Density-matrix bounds for isofulminic acid (HONC) as the orbital space grows

The model geometry is planar Cs, with these bond lengths in Å: N–O 1.31; C–N 1.17; O–H 0.94. Angles: O–N–C 180°, H–O–N 110°. H(M) is the Coulomb Hamiltonian of 10 electrons in the 5 highest filled orbitals of restricted Hartree–Fock/def2-SVP and the first M − 5 of their MP2 natural virtual orbitals, with 6 inner orbitals (6 a′) kept full. This finite model is defined by its integrals in double precision, and its lower bounds say nothing about the continuum.

Orbitals (Cs labels; main atomic weights; outer means beyond the valence shells):
1 (a′): in-plane π(N–O); O 2p 63%, N 2p 20%
2 (a″): π(N–O); O 2p 65%, N 2p 30%
3 (a′): mixed; N 2p 51%, C 2p 28%
4 (a′): on C; C 2s 48%, C 2p 44%
5 (a″): mixed π; N 2p 38%, O 2p 32%
6 (a″): π*(C–N); C 2p 64%, N 2p 32%
7 (a′): in-plane π*(C–N); C 2p 67%, N 2p 29%
8 (a′): partly outer
9 (a′): outer
10 (a″): outer O p
11 (a′): σ*(N–O); O 2p 28%, N 2p 25%, non-valence 28%

E(M) is its lowest singlet eigenvalue, in millihartree (mEh) from the Hartree–Fock determinant Φ, at −167.4981 hartree. How tight are the lower bounds at M = 6, 7, 8, 10 and 11, and does a bound for one space hold in the next?

Energy bounds are rounded outwards (lower ones down, upper ones up), and the tabulated MP2, CCSD and CCSD(T) energies towards E. The gaps and percentages that follow come from the printed numbers, and are rounded up where marked ≤.

⟨H⟩ is linear in the one- and two-electron density matrices (the moments), so its minimum under conditions that every state obeys is a lower bound, here certified in interval arithmetic. The minimizing moments are called the optimum. With annihilators a, occupations n = a†a and their total N, ⟨B†B⟩ ≥ 0 for any linear combination B of monomials aa (D), a†a† (Q) or a†a (G). For aaa (T1) or a†aa (T2), the three-electron terms cancel in ⟨B†B + BB†⟩ ≥ 0. The moments are spin-invariant, and obey the sum rules ⟨X(N − 10)⟩ = ⟨XS_z⟩ = 0 for X = 1 or a†a.

The MP2 occupations of orbitals 6 to 11 are 0.045, 0.042, 0.013, 0.0095, 0.0092, 0.0060. Full CI gives the trial states Ψ, which are numerically exact.
M | determinants | totally symmetric singlet functions | distinct moments | E ≤
6 | C(6,5)² = 36 | 12 | 201 | −25.1017
7 | C(7,5)² = 441 | 104 | 353 | −72.264
8 | C(8,5)² = 3,136 | 606 | 583 | −86.360
10 | C(10,5)² = 63,504 | 9,772 | 1,358 | −124.913
11 | C(11,5)² = 213,444 | 30,632 | 1,969 | −133.45

Lower bounds, each with its gap over the correlation energy −E(M) and its seconds (– was not run):
M | DQ | DQG | DQG+T1 | DQG+T1+T2
6 | −25.1018 (≤ 0.00040%, 0.02) | −25.1018 (≤ 0.00040%, 0.04) | −25.1018 (≤ 0.00040%, 0.08) | −25.1018 (≤ 0.00040%, 0.4)
7 | −239.5 (231%, 0.05) | −75.43 (4.4%, 0.1) | −74.183 (2.7%, 0.2) | −72.750 (0.67%, 1.5)
8 | −444 (414%, 0.1) | −92.64 (7.3%, 0.2) | −89.75 (3.9%, 0.5) | −86.894 (0.62%, 4.4)
10 | −979 (684%, 0.8) | −137.67 (10%, 1.2) | −130.45 (4.4%, 3.3) | −125.637 (0.58%, 52)
11 | −1930 (1346%, 3.7) | −153.9 (15%, 4.0) | −142.62 (6.9%, 9.7) | –
At M = 6 there are only two holes, for which Q is exact.

At M = 7 (moments are uncertified), the DQG optimum violates T1, for example on orbitals 1 [in-plane π(N–O)], 3 [mixed], 4 [on C], 5 [mixed π], 6 [π*(C–N)] and 7 [in-plane π*(C–N)]. Take B₁ = a₄↓a₄↑a₃↑, B₂ = a₇↓a₇↑a₁↑, B₃ = a₇↑a₆↑a₅↓ and B₄ = a₇↓a₇↑a₃↑, with {B₁†, B₂} = {B₁†, B₃} = 0 (braces are anticommutators).
rounded mean of | Ψ | DQG
{B₁†, B₁} = n₃↑n₄↑n₄↓ + (1−n₃↑)(1−n₄↑)(1−n₄↓) = 1 − n₃↑ − n₄↑ − n₄↓ + n₃↑n₄↑ + n₃↑n₄↓ + n₄↑n₄↓ | 0.9728 | 0.9745
{B₂†, B₂} = n₁↑n₇↑n₇↓ + (1−n₁↑)(1−n₇↑)(1−n₇↓) | 0.0147 | 0.0182
{B₃†, B₃} = n₅↓n₆↑n₇↑ + (1−n₅↓)(1−n₆↑)(1−n₇↑) | 0.0065 | 0.0085
{B₄†, B₄} = n₃↑n₇↑n₇↓ + (1−n₃↑)(1−n₇↑)(1−n₇↓) | 0.0058 | 0.0056
{B₁†, B₄} = [n₃↑ + (1−n₃↑)]a†₄↑a†₄↓a₇↓a₇↑ = a†₄↑a†₄↓a₇↓a₇↑ | −0.0576 | −0.0633
{B₂†, B₃} = −[n₇↑ + (1−n₇↑)]a†₁↑a†₇↓a₆↑a₅↓ = −a†₁↑a†₇↓a₆↑a₅↓ | 0.0004 | 0.0009
{B₂†, B₄} = [n₇↑n₇↓ − (1−n₇↑)(1−n₇↓)]a†₁↑a₃↑ = −(1 − n₇↑ − n₇↓)a†₁↑a₃↑ | 0.0038 | 0.0052
{B₃†, B₄} = −[n₇↑ + (1−n₇↑)]a†₅↓a†₆↑a₇↓a₃↑ = −a†₅↓a†₆↑a₇↓a₃↑ | −0.0011 | −0.0023
For B = B₁ − 4B₂ + 4B₃ + 13B₄, the last column gives ⟨B†B + BB†⟩ = 0.9745 + 16×0.0182 + 16×0.0085 + 169×0.0056 − 26×0.0633 − 32×0.0009 − 104×0.0052 − 104×0.0023 = −0.1065, against 0.2722 in Ψ. Alone, this 4×4 block gains next to nothing.

At M = 7, the DQG optimum violates T2, for example on orbitals 3 [mixed], 4 [on C], 5 [mixed π], 6 [π*(C–N)] and 7 [in-plane π*(C–N)]. Take B₁ = a†₆↓a₄↑a₃↑, B₂ = a†₄↓a₇↑a₅↑ and B₃ = a†₅↓a₇↑a₄↑, with {B₁†, B₂} = 0.
rounded mean of | Ψ | DQG
{B₁†, B₁} = n₃↑n₄↑(1−n₆↓) + (1−n₃↑)(1−n₄↑)n₆↓ = n₆↓ + n₃↑n₄↑ − n₃↑n₆↓ − n₄↑n₆↓ | 0.9555 | 0.9570
{B₂†, B₂} = (1−n₄↓)n₅↑n₇↑ + n₄↓(1−n₅↑)(1−n₇↑) | 0.0190 | 0.0214
{B₃†, B₃} = n₄↑(1−n₅↓)n₇↑ + (1−n₄↑)n₅↓(1−n₇↑) | 0.0083 | 0.0054
{B₁†, B₃} = −[n₄↑ + (1−n₄↑)]a†₃↑a†₅↓a₇↑a₆↓ = −a†₃↑a†₅↓a₇↑a₆↓ | −0.0648 | −0.0694
{B₂†, B₃} = −[n₇↑ + (1−n₇↑)]a†₅↑a†₅↓a₄↓a₄↑ = −a†₅↑a†₅↓a₄↓a₄↑ | −0.0055 | −0.0064
For B = B₁ + 3B₂ + 11B₃, the last column gives ⟨B†B + BB†⟩ = 0.9570 + 9×0.0214 + 121×0.0054 − 22×0.0694 − 66×0.0064 = −0.1462, against 0.3422 in Ψ. Alone, this 3×3 block gives E ≥ −75.39, closing 1.3% of the gap.

At M = 8, the DQG optimum violates T1, for example on orbitals 4 [on C], 6 [π*(C–N)], 7 [in-plane π*(C–N)] and 8 [partly outer]. Take B₁ = a₈↑a₇↓a₇↑, B₂ = a₈↑a₆↓a₆↑ and B₃ = a₈↑a₄↓a₄↑.
rounded mean of | Ψ | DQG
{B₁†, B₁} = n₇↑n₇↓n₈↑ + (1−n₇↑)(1−n₇↓)(1−n₈↑) = 1 − n₇↑ − n₇↓ − n₈↑ + n₇↑n₇↓ + n₇↑n₈↑ + n₇↓n₈↑ | 0.9585 | 0.9588
{B₂†, B₂} = n₆↑n₆↓n₈↑ + (1−n₆↑)(1−n₆↓)(1−n₈↑) | 0.9575 | 0.9567
{B₃†, B₃} = n₄↑n₄↓n₈↑ + (1−n₄↑)(1−n₄↓)(1−n₈↑) | 0.0070 | 0.0050
{B₁†, B₂} = [n₈↑ + (1−n₈↑)]a†₇↑a†₇↓a₆↓a₆↑ = a†₇↑a†₇↓a₆↓a₆↑ | 0.0058 | 0.0013
{B₁†, B₃} = [n₈↑ + (1−n₈↑)]a†₇↑a†₇↓a₄↓a₄↑ = a†₇↑a†₇↓a₄↓a₄↑ | −0.0559 | −0.0619
{B₂†, B₃} = [n₈↑ + (1−n₈↑)]a†₆↑a†₆↓a₄↓a₄↑ = a†₆↑a†₆↓a₄↓a₄↑ | −0.0502 | −0.0558
For B = B₁ + B₂ + 13B₃, the last column gives ⟨B†B + BB†⟩ = 0.9588 + 0.9567 + 169×0.0050 + 2×0.0013 − 26×0.0619 − 26×0.0558 = −0.2971, against 0.3520 in Ψ. Alone, this 3×3 block gives E ≥ −92.42, closing 3.5% of the gap.

At M = 8, the DQG optimum violates T2, for example on orbitals 4 [on C], 5 [mixed π], 6 [π*(C–N)] and 8 [partly outer]. Take B₁ = a†₄↓a₈↑a₅↓ and B₂ = a†₄↓a₆↓a₄↑.
rounded mean of | Ψ | DQG
{B₁†, B₁} = (1−n₄↓)n₅↓n₈↑ + n₄↓(1−n₅↓)(1−n₈↑) = n₄↓ − n₄↓n₅↓ − n₄↓n₈↑ + n₅↓n₈↑ | 0.0198 | 0.0235
{B₂†, B₂} = n₄↑(1−n₄↓)n₆↓ + (1−n₄↑)n₄↓(1−n₆↓) | 0.0033 | 0.0011
{B₁†, B₂} = [(1−n₄↓) + n₄↓]a†₅↓a†₈↑a₆↓a₄↑ = a†₅↓a†₈↑a₆↓a₄↑ | −0.0057 | −0.0068
In the last column the cross term's size exceeds the Cauchy–Schwarz limit √(0.0235×0.0011) = 0.0051. For B = B₁ + 3B₂, ⟨B†B + BB†⟩ = 0.0235 + 9×0.0011 − 6×0.0068 = −0.0074, against 0.0153 in Ψ. Alone, this 2×2 block gives E ≥ −92.60, closing 0.6% of the gap.

The best bounds enclose the fall in E at each step. The last two columns name the first trial state that lies below the smaller space's lower bound.
step | at least | at most | undercuts DQG | undercuts DQ
6 → 7 | −25.1018 − (−72.264) = 47.1622 | −25.1017 − (−72.750) = 47.6483 | M = 7 | M = 7
7 → 8 | −72.750 − (−86.360) = 13.61 | −72.264 − (−86.894) = 14.63 | M = 8 | none here
8 → 10 | −86.894 − (−124.913) = 38.019 | −86.360 − (−125.637) = 39.277 | M = 10 | none here
10 → 11 | −125.637 − (−133.45) = 7.813 | −124.913 − (−142.62) = 17.707 | none here | none here
So a bound does not carry over: the best one for M = 6, 7, 8 or 10 is provably false in the next space.

Floating-point approximations, and the side of E(M) on which the bounds put them:
M | MP2 | CCSD | CCSD(T)
6 | −15.6 above | −25.1018 undecided | −25.1018 undecided
7 | −59.4 above | −70.38 above | −71.74 above
8 | −74.9 above | −84.1 above | −85.73 above
10 | −108.3 above | −122.3 above | −124.13 above
11 | −116.1 above | −130.5 above | −132.63 above
With all 36 virtual orbitals, MP2 gives −223.5.